Raising a lower bound with T1 and T2 operators, a few at a time: two C–H σ bonds of cyclopropylamine

Cyclopropylamine (C₃H₇N, SMILES NC1CC1, with its heavy atoms numbered from the left). Bond lengths in Å: C4–H10, C4–H11 1.08. We keep 4 electrons in 4 localized RHF/cc-pVDZ orbitals, and freeze the other 28. Filled in the mean field: 1 = σ(C4–H10), 2 = σ(C4–H11). Empty: 3 = σ*(C4–H11), 4 = σ*(C4–H10).

Let a_p and b_p remove an up and a down electron from orbital p, and E_pq = a_p†a_q + b_p†b_q. Then H = Σ h_pq E_pq + ½ Σ (pq|rs) (E_pq E_rs − δ_qr E_ps) is defined by these rounded integrals, with h_pq = h_qp and (pq|rs) = (qp|rs) = (rs|pq). Any others are set to zero. That can drop small repulsion integrals, apart from their mean field, which we add to h. With that and the rounding, this H is only a model of the active space. Energies are in millihartree.
h11 = −2154, h22 = −2152, h33 = −1276, h44 = −1272, h12 = −139, h13 = −50, h14 = −181, h23 = −181, h24 = −49, h34 = −43
(11|11) = 699, (11|22) = 401, (11|33) = 417, (11|44) = 641, (22|22) = 698, (22|33) = 640, (22|44) = 416, (33|33) = 642, (33|44) = 431, (44|44) = 642
(12|12) = 15, (13|13) = 21, (14|14) = 153, (23|23) = 153, (24|24) = 21, (34|34) = 23
(11|12) = 17, (11|14) = 5, (11|23) = 96, (11|24) = 29, (11|34) = 4, (22|12) = 17, (22|13) = 30, (22|14) = 96, (22|23) = 4, (22|34) = 5, (33|12) = 12, (33|13) = 22, (33|14) = 104, (44|12) = 12, (44|23) = 104, (44|24) = 22
(12|13) = 15, (12|14) = 9, (12|23) = 9, (12|24) = 15, (12|34) = 14, (13|14) = 4, (13|23) = −5, (13|24) = 13, (13|34) = 18, (14|23) = 41, (14|24) = −5, (14|34) = −7, (23|24) = 4, (23|34) = −7, (24|34) = 18

E₀ is the lowest energy of this finite-basis H for N↑ = 2 up and N↓ = 2 down electrons. Write u_p = a_p†a_p and d_p = b_p†b_p for the occupations. ⟨H⟩ is linear in the moments, the expectation values of normal-ordered products, which make up the reduced density matrices (RDMs). As H is real, we can take the state to be real, so that a product and its adjoint have the same moment. We also average every state over exchanging up and down, so that ⟨d1⟩ = ⟨u1⟩ and so on. Minimizing ⟨H⟩ over all values of the moments that meet a chosen set of necessary conditions is a semidefinite program, and gives a lower bound (the variational 2-RDM method, or bootstrap).

The N-representability conditions that we impose are:
- Sum rules: ⟨(N↑ − 2)X⟩ = ⟨(N↓ − 2)X⟩ = 0, where X is 1, a_p†a_q or b_p†b_q.
- The square O†O has ⟨O†O⟩ ≥ 0 for every real combination O of the operators in a chosen basis, so that their moment matrix ⟨A†B⟩ is positive semidefinite. It has a block for each way of changing N↑ and N↓, up to exchanging them: a†a (with b†b and 1), a†b, aa, ba, a†a†, a†b†, a and a†. Complete blocks give the P (pair), Q (hole pair) and G (particle–hole) conditions.

For a cubic operator O, the three-body terms cancel in the anticommutator {O†, O} = O†O + OO†, which we take as its square. So ⟨{O†, O}⟩ ≥ 0 is one more condition on the same moments (Erdahl). Cubic operators in the basis get blocks of their own, with entries ⟨{A†, B}⟩. The blocks are a†aa (with b†ba) and b†aa, which if complete give the T2 condition, and aaa and baa, which give T1. As in the T2′ condition, block a†aa can also take linear operators L′ and L″, through ⟨(O + L′)†(O + L′) + (O + L″)(O + L″)†⟩ ≥ 0.

This H is small enough to diagonalize, so we do that first. To make a trial state, we take the main kets of the exact lowest state, and optimize and round their amplitudes. This trial state, which we don't normalize, gives an upper bound. In its kets, pq creates the singlet pair a_p†b_q† + a_q†b_p†, and pp creates a_p†b_p†.
ψ = 1000|11 22⟩ − 87|11 33⟩ − 86|22 44⟩ − 19|14 23⟩ − 10|13 24⟩ − 8|11 44⟩ − 8|22 33⟩ + 8|33 44⟩ − 7|12 33⟩ − 7|12 44⟩ − 3|11 34⟩ − 2|13 22⟩ − 2|22 34⟩
Its energy is U ≈ −5670.309, and its correlation energy, counted from its first ket, is 29. The orbitals hold 1.98, 1.98, 0.02 and 0.02 electrons. By the gap we mean U minus the lower bound, and by a gain or loss a rise or fall of the lower bound. We also use E₀ to judge our progress and decide when to stop.

We start with every linear and quadratic operator in the basis. The bound is then −5671.186.

At each step we look for single operators or small groups that would rule out the current minimizer, and shortlist them, mainly by cheap estimates that use ψ. We try each candidate by solving again, and keep the one that raises the bound most per operator. Those that we show or work through are picked afterwards: the winner, and a sample that favours large gains and violations. Choices are made before rounding, and ties or very near ties are broken arbitrarily. Gains, losses and computed bounds follow from the rounded gaps, so a very small gain or loss shows as zero. Moments, matrix entries, weights and other diagnostics are each rounded from unrounded values, so they can disagree in the last digits, or show as zero when small. Numbers are computed in floating point unless they are called proved. Proved bounds are rounded outwards, and the windows between them come from the printed numbers, as do percentages. By the minimizer we mean the optimal moments, taken near their analytic centre if they aren't unique.

The dual solution is a certificate: it writes ⟨H⟩ as the bound plus nonnegative terms, such as weighted squares. A term's slack is its value in ψ, so the slacks add up to the gap and show where the bound, or ψ, falls short. In a tight certificate, an operator's square can therefore have a large weight only if the operator nearly annihilates ψ. A certificate's split into squares isn't unique, so squares that we quote in different places can come from different splits. If a square averages to −v at the minimizer, forcing it up to zero should raise the bound by about kv²/2, where k is its stiffness. A new operator often gains more than that, since it allows other squares too. One extra solve gives the stiffness of every square: 1/k = gᵀ(∇²Φ)⁻¹g, where g is the gradient of that average with respect to the independent moments, and Φ = −μ Σ log det is the interior-point solver's barrier, summed over the blocks and scalar inequalities, at the central path's point with μ = gap/200.

Step 1. The gap is 0.877. We try 22 candidates, and show 10.
Terms with most slack, taking at most one from each block: the square of u2 + d2 + 0.99 u3 − 1.97 + … with weight 336 has 0.35; the square of a1†b4 − 0.98 a2†b3 + 0.97 a4†b4 − 0.95 a3†b3 + … with weight 78 has 0.13.
(a) The minimizer has ⟨u3d4⟩ = 0.0011 (0.0005 in ψ) and ⟨a3†b3†b4a4⟩ = 0.0024 (0.0015 in ψ; coefficient 46 in ⟨H⟩, counting every term with this moment). For A = b4†a4a1, B = b4†a3a2 and C = b3†a4a2,
⟨{A†, A}⟩ = ⟨u4⟩ + ⟨u1u4⟩ − ⟨u1d4⟩ − ⟨u4d4⟩ = 0
⟨{A†, B}⟩ = ⟨a1†a4†a3a2⟩ = −0.00002, ⟨{B†, B}⟩ = ⟨u4⟩ + ⟨u2u3⟩ − ⟨u2d4⟩ − ⟨u3d4⟩ = 0.0000
⟨{A†, C}⟩ = −⟨a1†b3†b4a2⟩ = 0.0023, ⟨{B†, C}⟩ = −⟨a3†b3†b4a4⟩ = −0.0024, ⟨{C†, C}⟩ = ⟨u3⟩ + ⟨u2u4⟩ − ⟨u2d3⟩ − ⟨u3d4⟩ = 0.014
So O = A − B − 0.3C has ⟨{O†, O}⟩ = −0.0015, against 0.00014 in ψ.
Adding b3†a4a2, b4†a4a1 and b4†a3a2 would give the enlarged matrix the lowest eigenvalue −0.00069, whose eigenvector's square has stiffness 2200000, which suggests a gain of 0.52. They gain 0.449, and separately they gain 0.000, 0.000 and 0.000.
(b) The minimizer has ⟨u4⟩ = 0.00831 (0.00804 in ψ) and ⟨a3†b3†b4a4⟩ = 0.0024 (0.0015 in ψ; coefficient 46 in ⟨H⟩). For A = b4a4a1, B = b4a3a2 and C = b3a3a1,
⟨{A†, A}⟩ = 1 − ⟨u1⟩ − 2⟨u4⟩ + ⟨u1u4⟩ + ⟨u1d4⟩ + ⟨u4d4⟩ = 0.0000
⟨{A†, B}⟩ = ⟨a1†a4†a3a2⟩ = −0.00002, ⟨{B†, B}⟩ = 1 − ⟨u2⟩ − ⟨u3⟩ − ⟨u4⟩ + ⟨u2u3⟩ + ⟨u2d4⟩ + ⟨u3d4⟩ = 0
⟨{A†, C}⟩ = ⟨a3†b3†b4a4⟩ = 0.0024, ⟨{B†, C}⟩ = ⟨a1†b3†b4a2⟩ = −0.0023, ⟨{C†, C}⟩ = 1 − ⟨u1⟩ − 2⟨u3⟩ + ⟨u1u3⟩ + ⟨u1d3⟩ + ⟨u3d3⟩ = 0.014
So O = A − B − 0.3C has ⟨{O†, O}⟩ = −0.0015, against 0.00014 in ψ.
Adding b3a3a1, b4a4a1 and b4a3a2 would give eigenvalue −0.00069 and stiffness 2200000, so we expect 0.52. They gain 0.449, and separately they gain 0.000, 0.000 and 0.000.
Gains from other candidates: a4†a3a2 and b3†b4a2 → 0.093; b1†a4a1 and b2†a3a1 → 0.087; b1†a4a2 and b2†a4a1 → 0.099; b3†a4a1, b3†a3a2 and b4†a3a1 → 0.447; b1a3a1 and b2a4a1 → 0.091; b3a4a1, b3a3a2 and b4a4a2 → 0.447; b1a3a2 and b2a4a2 → 0.087; b3a3a2 and b4a4a2 → 0.064.
We keep b3†a4a2, b4†a4a1 and b4†a3a2. Since b3†a4a2 takes an electron from the nearly empty σ*(C4–H10), and its adjoint takes an electron from the nearly empty σ*(C4–H11), both nearly annihilate ψ, and its square averages to only 0.015 there. The new certificate has b3†a4a2 in the square of b4†a4a1 − 0.89 b4†a3a2 − 0.22 b3†a4a2, with weight 610.

Step 2. The gap is 0.428. We try 27 candidates.
Terms with most slack: the square of u2 + d2 + 0.98 u3 − 1.97 + … with weight 156 has 0.08; the square of b3a2 − b2a3 − 0.68 b4a1 + 0.68 b1a4 + … with weight 78 has 0.07; the square of a2†b3† + a3†b2† + a1†b4† + a4†b1† + … with weight 20 has 0.036.
As a check, we then solve for each operator not yet in block b†aa, with these gains: b1†a2a1 → 0.001; b1†a3a1 → 0.003; b1†a4a1 → 0.001; b1†a3a2 → 0.004; b1†a4a2 → 0.012; b1†a4a3 → 0.003; b2†a2a1 → 0.046; b2†a3a1 → 0.000; b2†a4a1 → 0.022; b2†a3a2 → 0.004; b2†a4a2 → 0.000; b2†a4a3 → 0.001; b3†a2a1 → 0.000; b3†a3a1 → 0.114; b3†a4a1 → 0.000; b3†a3a2 → 0.000; b3†a4a3 → 0.004; b4†a2a1 → 0.009; b4†a3a1 → 0.000; b4†a4a2 → 0.000; b4†a4a3 → 0.000.
And for each not yet in block baa: b1a2a1 → 0.000; b2a2a1 → 0.000; b3a2a1 → 0.001; b4a2a1 → 0.000; b1a3a1 → 0.000; b2a3a1 → 0.000; b3a3a1 → 0.000; b4a3a1 → 0.000; b1a4a1 → 0.000; b2a4a1 → 0.000; b3a4a1 → 0.000; b4a4a1 → 0.000; b1a3a2 → 0.000; b2a3a2 → 0.007; b3a3a2 → 0.000; b4a3a2 → 0.000; b1a4a2 → 0.000; b2a4a2 → 0.000; b3a4a2 → 0.000; b4a4a2 → 0.000; b1a4a3 → 0.001; b2a4a3 → 0.000; b3a4a3 → 0.000; b4a4a3 → 0.000.
The best of these is also the best of our candidates. We keep b3†a3a1, which takes two electrons from σ(C4–H10) and σ*(C4–H11) and puts one into σ*(C4–H11).

Step 3. The gap is 0.314. We try 24 candidates, and show 9.
(a) The minimizer has ⟨a1†b4†b2a3⟩ = −0.00042 (−0.00014 in ψ; coefficient 52 in ⟨H⟩) and ⟨u4⟩ = 0.00825 (0.00804 in ψ). For A = b4a2a1 and B = b2a3a2,
⟨{A†, A}⟩ = 1 − ⟨u1⟩ − ⟨u2⟩ − ⟨u4⟩ + ⟨u1u2⟩ + ⟨u1d4⟩ + ⟨u2d4⟩ = 0
⟨{A†, B}⟩ = −⟨a1†b4†b2a3⟩ = 0.00042, ⟨{B†, B}⟩ = 1 − 2⟨u2⟩ − ⟨u3⟩ + ⟨u2u3⟩ + ⟨u2d2⟩ + ⟨u2d3⟩ = 0.0001
So O = A − 0.9B has ⟨{O†, O}⟩ = −0.00068, against 0.000020 in ψ.
Adding b4a2a1 and b2a3a2 would give eigenvalue −0.00039 and stiffness 2300000, so we expect 0.17. They gain 0.107, and separately they gain 0.001 and 0.000.
(b) The minimizer has ⟨a1†b4†b2a3⟩ = −0.00042 (−0.00014 in ψ; coefficient 52 in ⟨H⟩) and ⟨u3d4⟩ = 0.00088 (0.00053 in ψ). For A = b2†a2a1 and B = b4†a3a2,
⟨{A†, A}⟩ = ⟨u2⟩ + ⟨u1u2⟩ − ⟨u1d2⟩ − ⟨u2d2⟩ = 0.00001
⟨{A†, B}⟩ = ⟨a1†b4†b2a3⟩ = −0.00042, ⟨{B†, B}⟩ = ⟨u4⟩ + ⟨u2u3⟩ − ⟨u2d4⟩ − ⟨u3d4⟩ = 0.0003
So O = A + 0.7B has ⟨{O†, O}⟩ = −0.00043, against 0.000072 in ψ.
Adding b2†a2a1 would give eigenvalue −0.00033 and stiffness 2200000, so we expect 0.12. It gains 0.088.
(c) The minimizer has ⟨a1†b4†b2a3⟩ = −0.00042 (−0.00014 in ψ; coefficient 52 in ⟨H⟩) and ⟨u3d4⟩ = 0.00088 (0.00053 in ψ). For A = b4†a4a3 and B = b2†a4a1,
⟨{A†, A}⟩ = ⟨u4⟩ + ⟨u3u4⟩ − ⟨u3d4⟩ − ⟨u4d4⟩ = 0
⟨{A†, B}⟩ = −⟨a1†b4†b2a3⟩ = 0.00042, ⟨{B†, B}⟩ = ⟨u2⟩ + ⟨u1u4⟩ − ⟨u1d2⟩ − ⟨u2d4⟩ = 0.0001
So O = A − 0.9B has ⟨{O†, O}⟩ = −0.00068, against 0.000020 in ψ.
Adding b2†a4a1 and b4†a4a3 would give eigenvalue −0.00042 and stiffness 2100000, so we expect 0.19. They gain 0.137, and separately they gain 0.002 and 0.002.
Gains from other candidates: b1†a2a1 → 0.001; b1†a2a1, b2†a4a3 and b3†a4a1 → 0.117; b1†a3a2 and b3†a4a3 → 0.124; b1†a4a3 → 0.010; b2†a3a2 → 0.006; b4†a4a3 → 0.002.
We keep b2†a2a1, which takes two electrons from σ(C4–H10) and σ(C4–H11) and puts one into σ(C4–H11).

Step 4. The gap is 0.226. We try 23 candidates, and show 10.
Terms with most slack: the square of a1†a4 + b1†b4 − 0.81 a2†a3 − 1.6 + … with weight 183 has 0.08; the square of b4†a3a2 − 0.72 b4†a4a1 + 0.53 b2†a2a1 + 0.18 b3†a4a2 + … with weight 557 has 0.020.
(a) The minimizer has ⟨u3d4⟩ = 0.00076 (0.00053 in ψ). For A = b2†a2a1, B = b4†a3a2 and C = b4†a2a1,
⟨{A†, A}⟩ = ⟨u2⟩ + ⟨u1u2⟩ − ⟨u1d2⟩ − ⟨u2d2⟩ = 0.00017
⟨{A†, B}⟩ = ⟨a1†b4†b2a3⟩ = −0.000175, ⟨{B†, B}⟩ = ⟨u4⟩ + ⟨u2u3⟩ − ⟨u2d4⟩ − ⟨u3d4⟩ = 0.00018
⟨{A†, C}⟩ = ⟨a2†a4⟩ − ⟨d1a2†a4⟩ − ⟨d2a2†a4⟩ = 0.0060, ⟨{B†, C}⟩ = −⟨u2a1†a3⟩ + ⟨d4a1†a3⟩ = 0.0063, ⟨{C†, C}⟩ = ⟨u4⟩ + ⟨u1u2⟩ − ⟨u1d4⟩ − ⟨u2d4⟩ = 0.98
So O = A + B − 0.01C has ⟨{O†, O}⟩ = −0.00015, against 0.00016 in ψ.
Adding b4†a2a1 would give eigenvalue −0.00011 and stiffness 2100000, so we expect 0.013. It gains 0.031.
(b) For A = b2a3a2 and B = b4a2a1,
⟨{A†, A}⟩ = 1 − 2⟨u2⟩ − ⟨u3⟩ + ⟨u2u3⟩ + ⟨u2d2⟩ + ⟨u2d3⟩ = 0.00008
⟨{A†, B}⟩ = −⟨a1†b4†b2a3⟩ = 0.000175, ⟨{B†, B}⟩ = 1 − ⟨u1⟩ − ⟨u2⟩ − ⟨u4⟩ + ⟨u1u2⟩ + ⟨u1d4⟩ + ⟨u2d4⟩ = 0.00015
So O = A − 0.8B has ⟨{O†, O}⟩ = −0.00010, against 0.000018 in ψ.
Adding b4a2a1 and b2a3a2 would give eigenvalue −0.000062 and stiffness 9000000, so we expect 0.017. They gain 0.021, though neither helps alone.
(c) The minimizer has ⟨u3d4⟩ = 0.00076 (0.00053 in ψ) and ⟨a1†b1†b4a2⟩ = −0.0007 (0.0000 in ψ; coefficient 36 in ⟨H⟩). For A = b2†a2a1, B = b4†a3a2 and C = b1†a4a2,
⟨{A†, A}⟩ = ⟨u2⟩ + ⟨u1u2⟩ − ⟨u1d2⟩ − ⟨u2d2⟩ = 0.00017
⟨{A†, B}⟩ = ⟨a1†b4†b2a3⟩ = −0.000175, ⟨{B†, B}⟩ = ⟨u4⟩ + ⟨u2u3⟩ − ⟨u2d4⟩ − ⟨u3d4⟩ = 0.00018
⟨{A†, C}⟩ = ⟨a1†b1†b4a2⟩ = −0.00071, ⟨{B†, C}⟩ = −⟨a1†b3†b4a4⟩ = −0.00062, ⟨{C†, C}⟩ = ⟨u1⟩ − ⟨u1d2⟩ − ⟨u1d4⟩ + ⟨u2u4⟩ = 0.015
So O = A + B + 0.1C has ⟨{O†, O}⟩ = −0.00012, against 0.00022 in ψ.
Adding b1†a4a2 would give eigenvalue −0.000091 and stiffness 3400000, so we expect 0.014. It gains 0.034.
Gains from other candidates: b1†a4a1, b1†a4a3 and b3†a4a3 → 0.027; b1†a3a2 → 0.005; b2†a3a2 → 0.019; b3†a4a1 → 0.001; b3†a4a3 → 0.011; b3a2a1 and b1a4a1 → 0.017; b3a3a2, b2a4a2 and b1a4a3 → 0.026.
We keep b1†a4a2, which takes two electrons from σ(C4–H11) and σ*(C4–H10) and puts one into σ(C4–H10). Since b1†a4a2 puts an electron into the nearly full σ(C4–H10), and its adjoint puts an electron into the nearly full σ(C4–H11), both nearly annihilate ψ, and its square averages to only 0.015 there. The new certificate has b1†a4a2 in the square of b4†a3a2 − 0.79 b4†a4a1 + 0.39 b2†a2a1 + 0.03 b1†a4a2 + …, with weight 693.

Step 5. The gap is 0.192. We try 22 candidates, and show 9.
(a) For A = b4†a4a3, B = b4†a3a2, C = b1†a4a2 and D = b3†a4a2,
⟨{A†, A}⟩ = ⟨u4⟩ + ⟨u3u4⟩ − ⟨u3d4⟩ − ⟨u4d4⟩ = 0.00015
⟨{A†, B}⟩ = −⟨u3a2†a4⟩ + ⟨d4a2†a4⟩ = −0.00010, ⟨{B†, B}⟩ = ⟨u4⟩ + ⟨u2u3⟩ − ⟨u2d4⟩ − ⟨u3d4⟩ = 0.00018
⟨{A†, C}⟩ = −⟨a1†b3†b2a4⟩ = −0.00150, ⟨{B†, C}⟩ = −⟨a1†b3†b4a4⟩ = −0.0002, ⟨{C†, C}⟩ = ⟨u1⟩ − ⟨u1d2⟩ − ⟨u1d4⟩ + ⟨u2u4⟩ = 0.015
⟨{A†, D}⟩ = −⟨a2†b4†b3a3⟩ = −0.00026, ⟨{B†, D}⟩ = −⟨a3†b3†b4a4⟩ = −0.0014, ⟨{C†, D}⟩ = ⟨a1†a3⟩ − ⟨d2a1†a3⟩ − ⟨d4a1†a3⟩ = 0.0001, ⟨{D†, D}⟩ = ⟨u3⟩ + ⟨u2u4⟩ − ⟨u2d3⟩ − ⟨u3d4⟩ = 0.015
So O = A + 0.8B + 0.1C + 0.1D has ⟨{O†, O}⟩ = −0.00020, against 0.000061 in ψ.
Adding b4†a4a3 would give eigenvalue −0.00017 and stiffness 260000, so we expect 0.004. It gains 0.005.
(b) The minimizer has ⟨d1a2†a4⟩ = −0.0017 (0.0000 in ψ; coefficient 116 in ⟨H⟩). For A = b2†a4a1, B = b4†a4a1 and C = b1†a4a2,
⟨{A†, A}⟩ = ⟨u2⟩ + ⟨u1u4⟩ − ⟨u1d2⟩ − ⟨u2d4⟩ = 0.00007
⟨{A†, B}⟩ = ⟨a2†a4⟩ − ⟨d1a2†a4⟩ − ⟨d4a2†a4⟩ = 0.00012, ⟨{B†, B}⟩ = ⟨u4⟩ + ⟨u1u4⟩ − ⟨u1d4⟩ − ⟨u4d4⟩ = 0.00030
⟨{A†, C}⟩ = −⟨a1†b1†b2a2⟩ = −0.00134, ⟨{B†, C}⟩ = −⟨a1†b1†b4a2⟩ = 0.0002, ⟨{C†, C}⟩ = ⟨u1⟩ − ⟨u1d2⟩ − ⟨u1d4⟩ + ⟨u2u4⟩ = 0.015
So O = A − 0.4B + 0.1C has ⟨{O†, O}⟩ = −0.00011, against 0.000033 in ψ.
Adding b2†a4a1 would give eigenvalue −0.00014 and stiffness 690000, so we expect 0.007. It gains 0.014.
Gains from other candidates: b1†a2a1 → 0.001; b1†a2a1 and b4†a3a1 → 0.014; b1†a3a2 → 0.006; b1†a4a3 → 0.011; b2†a3a1, b2†a4a2 and b3†a4a3 → 0.016; b3†a4a3 → 0.011; b4a2a1 and b2a3a2 → 0.022.
We keep b2†a4a1, which takes two electrons from σ(C4–H10) and σ*(C4–H10) and puts one into σ(C4–H11).

Step 6. The gap is 0.178. We try 23 candidates, and show 12.
(a) For A = b1a4a3, B = b3a4a1 and C = b2a4a2,
⟨{A†, A}⟩ = 1 − ⟨u1⟩ − ⟨u3⟩ − ⟨u4⟩ + ⟨u1d3⟩ + ⟨u1d4⟩ + ⟨u3u4⟩ = 0.00012
⟨{A†, B}⟩ = ⟨a1†b3†b1a3⟩ = −0.00032, ⟨{B†, B}⟩ = 1 − ⟨u1⟩ − ⟨u3⟩ − ⟨u4⟩ + ⟨u1u4⟩ + ⟨u1d3⟩ + ⟨u3d4⟩ = 0.00030
⟨{A†, C}⟩ = ⟨a1†b3†b2a2⟩ = −0.0004, ⟨{B†, C}⟩ = ⟨a1†b3†b2a2⟩ = −0.0004, ⟨{C†, C}⟩ = 1 − 2⟨u2⟩ − ⟨u4⟩ + ⟨u2u4⟩ + ⟨u2d2⟩ + ⟨u2d4⟩ = 0.01
So O = A + 0.8B + 0.05C has ⟨{O†, O}⟩ = −0.00025, against 0.000029 in ψ.
Adding b3a4a1, b2a4a2 and b1a4a3 would give eigenvalue −0.00014 and stiffness 460000, so we expect 0.005. They gain 0.007, though none of them helps alone.
(b) For A = b2†a4a1 and B = b4†a4a3,
⟨{A†, A}⟩ = ⟨u2⟩ + ⟨u1u4⟩ − ⟨u1d2⟩ − ⟨u2d4⟩ = 0.00012
⟨{A†, B}⟩ = −⟨a1†b4†b2a3⟩ = 0.000174, ⟨{B†, B}⟩ = ⟨u4⟩ + ⟨u3u4⟩ − ⟨u3d4⟩ − ⟨u4d4⟩ = 0.00012
So O = A − B has ⟨{O†, O}⟩ = −0.00011, against 0.000019 in ψ.
Adding b4†a4a3 would give eigenvalue −0.00012 and stiffness 530000, so we expect 0.004. It gains 0.022.
(c) The minimizer has ⟨a1†a3†a4a2⟩ = −0.00348 (−0.00320 in ψ; coefficient −108 in ⟨H⟩). For A = b3†a3a1, B = b1†a3a2 and C = b3†a4a2,
⟨{A†, A}⟩ = ⟨u3⟩ + ⟨u1u3⟩ − ⟨u1d3⟩ − ⟨u3d3⟩ = 0.00082
⟨{A†, B}⟩ = −⟨a1†b1†b3a2⟩ = 0.00017, ⟨{B†, B}⟩ = ⟨u1⟩ − ⟨u1d2⟩ − ⟨u1d3⟩ + ⟨u2u3⟩ = 0.00012
⟨{A†, C}⟩ = ⟨a1†a3†a4a2⟩ = −0.00348, ⟨{B†, C}⟩ = −⟨a1†b4†b3a3⟩ = 0.00006, ⟨{C†, C}⟩ = ⟨u3⟩ + ⟨u2u4⟩ − ⟨u2d3⟩ − ⟨u3d4⟩ = 0.0148
So O = A − 0.7B + 0.2C has ⟨{O†, O}⟩ = −0.00018, against 0.00010 in ψ.
Adding b1†a3a2 would give eigenvalue −0.00019 and stiffness 700000, so we expect 0.013. It gains 0.011.
Gains from other candidates: b1†a4a1 → 0.005; b1†a4a1, b2†a3a1 and b4†a2a1 → 0.027; b1†a4a1 and b2†a4a2 → 0.013; b1†a4a3 → 0.009; b2†a3a2 → 0.005; b3†a4a1 → 0.005; b3†a3a2 → 0.001; b4†a3a1 and b4†a4a2 → 0.013; b4a2a1 and b2a3a2 → 0.012.
We keep b4†a4a3, which takes two electrons from σ*(C4–H11) and σ*(C4–H10) and puts one into σ*(C4–H10).

Step 7. The gap is 0.156. We try 22 candidates, and show 7.
Terms with most slack: the square of a1†a4 + b1†b4 − 0.88 a2†a3 − 1.23 + … with weight 184 has 0.053; the square of b4†a3a2 − 0.99 b4†a4a1 − 0.73 b2†a4a1 + 0.63 b4†a4a3 + … with weight 297 has 0.011.
add | lowest eigenvector of the enlarged matrix | eigenvalue −v | eigenvector's square in ψ | k | kv²/2 | gain
b1†a4a1 | 0.6 b4†a4a1 − 0.5 b4†a3a2 − 0.4 b3†a3a1 + 0.2 b1†a4a1 + … | −0.000010 | 0.000018 | 26000000 | 0.001 | 0.004
b1†a3a2 | 0.6 b1†a3a2 − 0.5 b3†a3a1 + 0.5 b2†a2a1 − 0.3 b4†a3a2 + … | −0.00014 | 0.000048 | 860000 | 0.008 | 0.011
b2†a3a2 | 0.7 b3†a3a1 + 0.5 b2†a3a2 + 0.3 b4†a3a2 − 0.3 b2†a4a1 + … | −0.000045 | 0.000024 | 1800000 | 0.002 | 0.007
b2†a4a2 | 0.6 b2†a4a1 − 0.5 b4†a3a2 − 0.5 b3†a3a1 + 0.08 b2†a4a2 + … | −0.0000055 | 0.000010 | 32000000 | <0.001 | 0.002
b3†a3a2 | 0.7 b4†a4a3 − 0.5 b3†a3a1 + 0.3 b2†a2a1 + 0.2 b3†a3a2 + … | −0.0000065 | 0.0000080 | 21000000 | <0.001 | 0.001
b3†a4a3 | 0.5 b4†a3a2 + 0.5 b3†a4a3 + 0.4 b3†a3a1 − 0.4 b4†a4a1 + … | −0.000069 | 0.000046 | 1100000 | 0.003 | 0.006
b2a3a2, b4a4a2, b1a4a3 | 0.9 b1a4a3 − 0.5 b2a3a2 − 0.09 b4a4a2 | −0.000092 | 0.000032 | 1200000 | 0.005 | 0.005
We keep b1†a3a2, which takes two electrons from σ(C4–H11) and σ*(C4–H11) and puts one into σ(C4–H10). The new certificate has b1†a3a2 in the square of b4†a4a1 − 0.85 b4†a3a2 − 0.3 b3†a3a1 + 0.15 b1†a3a2 + …, with weight 610, and its cross terms with b1†a3a2 supply −159 of the coefficient −724 of ⟨a1†a4⟩ in ⟨H⟩.

Step 8. The gap is 0.145. We try 23 candidates, and show 9.
(a) The minimizer has ⟨a1†a3†a4a2⟩ = −0.00349 (−0.00320 in ψ; coefficient −108 in ⟨H⟩). For A = b4†a4a2, B = b2†a4a1, C = b4†a3a1 and D = b2†a4a3,
⟨{A†, A}⟩ = ⟨u4⟩ + ⟨u2u4⟩ − ⟨u2d4⟩ − ⟨u4d4⟩ = 0.000839
⟨{A†, B}⟩ = −⟨a1†b4†b2a2⟩ = 0.000112, ⟨{B†, B}⟩ = ⟨u2⟩ + ⟨u1u4⟩ − ⟨u1d2⟩ − ⟨u2d4⟩ = 0.00011
⟨{A†, C}⟩ = ⟨a1†a3†a4a2⟩ = −0.00349, ⟨{B†, C}⟩ = −⟨a2†b3†b4a4⟩ = 0.00007, ⟨{C†, C}⟩ = ⟨u4⟩ + ⟨u1u3⟩ − ⟨u1d4⟩ − ⟨u3d4⟩ = 0.0148
⟨{A†, D}⟩ = −⟨a2†b2†b4a3⟩ = 0.003, ⟨{B†, D}⟩ = ⟨u4a1†a3⟩ − ⟨d2a1†a3⟩ = 0.003, ⟨{C†, D}⟩ = ⟨a1†b2†b4a4⟩ = 0.007, ⟨{D†, D}⟩ = ⟨u2⟩ − ⟨u2d3⟩ − ⟨u2d4⟩ + ⟨u3u4⟩ = 0.98
So O = A − 0.6B + 0.24C − 0.003D has ⟨{O†, O}⟩ = −0.00011, against 0.000070 in ψ.
Adding b2†a4a3, b4†a3a1 and b4†a4a2 would give eigenvalue −0.00013 and stiffness 1500000, so we expect 0.013. They gain 0.020, and separately they gain 0.001, 0.001 and 0.003.
(b) For A = b1a4a3, B = b2a3a2 and C = b4a4a2,
⟨{A†, A}⟩ = 1 − ⟨u1⟩ − ⟨u3⟩ − ⟨u4⟩ + ⟨u1d3⟩ + ⟨u1d4⟩ + ⟨u3u4⟩ = 0.00012
⟨{A†, B}⟩ = −⟨a1†b4†b2a2⟩ = 0.00011, ⟨{B†, B}⟩ = 1 − 2⟨u2⟩ − ⟨u3⟩ + ⟨u2u3⟩ + ⟨u2d2⟩ + ⟨u2d3⟩ = 0.00011
⟨{A†, C}⟩ = ⟨a1†b3†b2a4⟩ = 0.00143, ⟨{B†, C}⟩ = ⟨a2†b3†b4a4⟩ = −0.0001, ⟨{C†, C}⟩ = 1 − ⟨u2⟩ − 2⟨u4⟩ + ⟨u2u4⟩ + ⟨u2d4⟩ + ⟨u4d4⟩ = 0.015
So O = A − 0.6B − 0.1C has ⟨{O†, O}⟩ = −0.00012, against 0.000048 in ψ.
Adding b2a3a2, b4a4a2 and b1a4a3 would give eigenvalue −0.000084 and stiffness 1400000, so we expect 0.005. They gain 0.005, though none of them helps alone.
Gains from other candidates: b1†a2a1 → 0.006; b1†a2a1 and b4†a3a1 → 0.008; b2†a3a2 → 0.004; b2†a4a2 → 0.001; b3†a2a1 → 0.007; b3†a4a3 → 0.005; b4†a3a1 and b4†a4a2 → 0.008.
We keep b2†a4a3, b4†a3a1 and b4†a4a2.

Step 9. The gap is 0.125. We try 23 candidates, and show 6.
Slack in each block or other part of the certificate, leaving out any that rounds to zero: a†a 0.067, a†b 0.009, aa 0.005, ba 0.005, a†a† 0.005, a†b† 0.007, b†aa 0.027.
add | eigenvector | −v | in ψ | k | kv²/2 | gain
b1†a4a1, b1†a4a3, b3†a4a3 | 0.6 b3†a4a3 + 0.5 b3†a3a1 − 0.3 b1†a4a1 − 0.3 b4†a4a1 + … | −0.00015 | 0.000017 | 640000 | 0.007 | 0.048
b1†a4a3 | 0.8 b4†a3a2 − 0.3 b3†a3a1 + 0.2 b4†a4a1 − 0.016 b1†a4a3 + … | −0.000047 | 0.000010 | 10000000 | 0.011 | 0.033
b3†a4a1 | 0.7 b3†a4a1 − 0.6 b2†a4a1 − 0.3 b4†a4a3 − 0.2 b4†a4a2 + … | −0.000064 | 0.0000047 | 5800000 | 0.012 | 0.022
b3†a4a3 | 0.6 b3†a4a3 + 0.5 b3†a3a1 + 0.4 b4†a3a2 + 0.3 b1†a3a2 + … | −0.000090 | 0.000024 | 1000000 | 0.004 | 0.007
b3a2a1, b4a4a1, b2a4a2 | b3a2a1 + 0.2 b4a4a1 + 0.1 b2a4a2 | −0.000028 | 0.0000082 | 5500000 | 0.002 | 0.003
b4a4a2, b1a4a3 | b1a4a3 − 0.1 b4a4a2 | −0.000014 | 0.0000049 | 6800000 | 0.001 | 0.001
We keep b1†a4a3, which takes two electrons from σ*(C4–H11) and σ*(C4–H10) and puts one into σ(C4–H10).

Step 10. The gap is 0.092. We try 21 candidates, and show 9.
Terms with most slack: the square of a2†a3 + b2†b3 + 0.89 a1†a4 + 0.89 b1†b4 + … with weight 165 has 0.021; the square of b4†a3a2 + 0.23 b4†a4a2 − 0.17 b2†a4a1 − 0.16 b4†a4a1 + … with weight 1368 has 0.016.
add | eigenvector | −v | in ψ | k | kv²/2 | gain
b2†a3a1 | 0.7 b4†a3a2 − 0.7 b1†a3a2 + 0.1 b2†a2a1 − 0.07 b2†a3a1 + … | −0.000019 | 0.000014 | 21000000 | 0.004 | 0.008
b2†a3a2 | 0.6 b4†a4a2 − 0.5 b2†a3a2 + 0.4 b2†a4a1 − 0.4 b2†a2a1 + … | −0.000039 | 0.000013 | 2200000 | 0.002 | 0.006
b3†a2a1 | 0.7 b2†a4a1 + 0.4 b3†a3a1 + 0.3 b4†a3a2 − 0.005 b3†a2a1 + … | −0.000016 | 0.0000062 | 17000000 | 0.002 | 0.003
b3†a4a1 | 0.7 b3†a4a1 − 0.6 b2†a4a1 − 0.3 b4†a4a3 − 0.2 b3†a3a1 + … | −0.000078 | 0.0000057 | 4200000 | 0.013 | 0.020
b3†a4a3 | 0.6 b3†a3a1 + 0.6 b3†a4a3 + 0.3 b1†a3a2 − 0.2 b4†a4a1 + … | −0.00012 | 0.000022 | 830000 | 0.006 | 0.009
b4†a2a1 | b4†a3a2 − 0.2 b1†a3a2 − 0.1 b2†a4a1 − 0.005 b4†a2a1 + … | −0.000010 | 0.0000090 | 61000000 | 0.003 | 0.006
b3a2a1, b3a3a1, b3a4a2 | 0.8 b3a4a2 − 0.5 b3a2a1 + 0.2 b3a3a1 | −0.000034 | 0.000070 | 840000 | <0.001 | 0.000
b3a2a1, b1a4a1, b3a4a1 | 0.7 b3a2a1 + 0.7 b1a4a1 − 0.4 b3a4a1 | −0.000023 | 0.000025 | 4800000 | 0.001 | 0.001
b1a4a1, b2a4a2, b1a4a3 | b1a4a1 − 0.3 b1a4a3 − 0.1 b2a4a2 | −0.0000061 | 0.000025 | 3600000 | <0.001 | 0.000
We keep b3†a4a1, which takes two electrons from σ(C4–H10) and σ*(C4–H10) and puts one into σ*(C4–H11). The new certificate has b3†a4a1 in the square of b4†a3a2 − 0.84 b2†a4a1 + 0.74 b3†a4a1 − 0.16 b1†a3a2 + …, with weight 386, and its cross terms with b3†a4a1 supply −483 of the coefficient −724 of ⟨a2†a3⟩ in ⟨H⟩.

With 14 operators added, the bound is −5670.381 and the gap is 0.072. We stop here, because little is left to gain in this way.

To judge what completing one block would gain, we can add up kv²/2 over the negative eigenvectors that it would have at the last minimizer:
block | lowest eigenvalue | Σ kv²/2 | gain
a†aa | −0.00028 | 0.14 | 0.055
b†aa | −0.00015 | 0.029 | 0.031
aaa | 0 | 0 | 0.000
baa | −0.00015 | 0.029 | 0.031
Completing every cubic block would leave a gap of 0.017.

To see which of the first 9 choices still matter, we take each out of the final basis in turn:
operators | gain when added | loss if removed now
b3†a4a2, b4†a4a1, b4†a3a2 | 0.449 | 0.298
b3†a3a1 | 0.114 | 0.005
b2†a2a1 | 0.088 | 0.011
b1†a4a2 | 0.034 | 0.015
b2†a4a1 | 0.014 | 0.030
b4†a4a3 | 0.022 | 0.004
b1†a3a2 | 0.011 | 0.009
b2†a4a3, b4†a3a1, b4†a4a2 | 0.020 | 0.062
b1†a4a3 | 0.033 | 0.031

The sum-of-squares certificate for the conditions that we chose, rounded to rational numbers and verified in exact arithmetic, proves E₀ ≥ −5670.381. These are some of its main squares:
weight | operator | slack
898 | a1†b4 + 0.16 a2†b4 − 0.09 a4†b1 − 0.04 a3†b3 + … | 0.006
886 | a2†b3 − 0.11 a1†b3 − 0.09 a3†b2 − 0.04 a4†b4 + … | 0.007
1469 | b4†a3a2 + 0.19 b3†a4a1 − 0.16 b2†a4a1 − 0.1 b1†a3a2 + … | 0.009
945 | b4†a4a2 − 0.37 b3†a3a1 + 0.22 b4†a3a1 − 0.15 b4†a4a1 + … | 0.005
815 | b2†a2a1 − 0.27 b3†a3a1 − 0.17 b3†a4a2 + 0.06 b4†a4a3 + … | 0.002
413 | b4†a4a1 − 0.21 b3†a3a1 − 0.17 b3†a4a2 − 0.08 b2†a4a1 + … | 0.001
To see why a1†b4 and a4†b1 go together, note that a1†b4|22 44⟩ = −a4†b1|11 22⟩. These kets have amplitudes −86 and 1000 in ψ, so they cancel in a1†b4 − 0.086 a4†b1. Its square averages to 0.00015 in ψ, against 0.0075 for a1†b4 alone.
Note that a2†b3|11 33⟩ = −a3†b2|11 22⟩. These kets have amplitudes −87 and 1000 in ψ, so they cancel in a2†b3 − 0.087 a3†b2. Its square averages to 0.00016 in ψ, against 0.0077 for a2†b3 alone.

With the trial state, we have proved −5670.381 ≤ E₀ ≤ −5670.308, a window of 0.073, or 0.25% of ψ's correlation energy. Our earlier diagonalization gave E₀ ≈ −5670.326, so the lower bound is off by 0.055 and the upper by 0.018.